Stability against breakup of charges (−1, +4, −1, −1) of masses (5, 3, 3, 1) in a plane

Four point charges move in a continuous plane, with H = Σ pᵢ²/2mᵢ + Σᵢ<ⱼ qᵢqⱼ/rᵢⱼ and ħ = 1. Particles 1 to 4 have charges −1, +4, −1, −1 and masses 5, 3, 3, 1. E is the bottom of the spectrum, at zero total momentum. Labels such as 12 name groups of particles. Is there a bound state, and by how much?

All bounds are rounded outwards (lower ones down, upper ones up). Percentages come from the printed numbers and, except the first trial function's, are rounded down.

By the HVZ theorem the continuum starts at the lowest breakup into two fragments. A trial energy proves binding only against lower bounds on those. A fragment with no attraction counts as 0, and a pair with attraction −g/r and ν = 1/mᵢ + 1/mⱼ has −2g²/ν. Triples are bounded below by a verified local energy (Barta) or by their pairs. Upper bounds come from Gaussians or from their own breakups. Rounded outwards:
12: g = 4, ν = 8/15, energy −60
23: g = 4, ν = 2/3, energy −48
24: g = 4, ν = 4/3, energy −24
123: [−97.532, −97.276], at least 62% below its pair 12
124: [−76.327, −76.076], at least 26% below its pair 12
234: [−64.333, −64.146], at least 33% below its pair 23

The breakups are:
fragments | their charges | energy
123 + 4 | +2, −1 | [−97.532, −97.276]
124 + 3 | +2, −1 | [−76.327, −76.076]
234 + 1 | +2, −1 | [−64.333, −64.146]
12 + 34 | +3, −2 | −60
14 + 23 | −2, +3 | −48
13 + 24 | −2, +3 | −24
134 + 2 | −3, +4 | 0
The lowest is 123 + 4. If the lowest breakup has oppositely charged fragments, their 1/r tail binds them. Here every breakup is of that type. So the system is bound whatever a trial function gives.

A first trial function is exp(−Σ aᵢⱼrᵢⱼ²), with a₁₂ = 79, a₂₃ = 42, a₂₄ = 4.3 and the rest zero. Its kinetic energy is Σaν ≈ (79 × 8/15 + 42 × 2/3 + 4.3 × 4/3) ≈ 75.9. Each ⟨1/r⟩ is √(2π/Ω), where Ω is the pair's resistance in a network of conductances aᵢⱼ: Ω₁₂ = 0.01266, Ω₁₃ = 0.03647, Ω₁₄ = 0.2452, Ω₂₃ = 0.02381, Ω₂₄ = 0.2326, Ω₃₄ = 0.2564. The potential energy is −4 × 22.28 + 13.13 + 5.062 − 4 × 16.24 − 4 × 5.197 + 4.950 ≈ −151.7. The total, about −75.8, is 22% short of −97.532.

Sums of such Gaussians, with every aᵢⱼ locally optimized as a random search adds terms, under a growing cap on their widths, give in ball arithmetic the upper bounds U. Margins are relative, and rounded down.
Gaussians | U | margin below −97.532 | below −97.276 (no proof) | seconds
1 | −80.6 | −17.4% | −17.2% | 0.02
3 | −97.5 | −0.0329% | 0.230% | 0.07
8 | −103.6 | 6.22% | 6.50% | 0.2
20 | −105.379 | 8.04% | 8.32% | 0.9
60 | −105.838 | 8.51% | 8.80% | 2.7
200 | −105.880 | 8.55% | 8.84% | 11

U first passes −97.532 with eight Gaussians. The system is bound, by at least 8.34. A separate splitting of H into triples gives E ≥ −107.41, so the binding energy is at most 10.2.

In the last trial state (⟨1/r⟩ is rounded so as to raise the energy, and ⟨r⟩ is uncertified):
pairs | qᵢqⱼ | ⟨1/r⟩ | ⟨r⟩ | ⟨r⟩ of the pair alone
12 | −4 | 29.405 | 0.0682 | 0.0667
13 | +1 | 16.116 | 0.104 | –
14 | +1 | 7.3896 | 0.252 | –
23 | −4 | 22.711 | 0.0887 | 0.0833
24 | −4 | 8.4237 | 0.246 | 0.167
34 | +1 | 6.8978 | 0.261 | –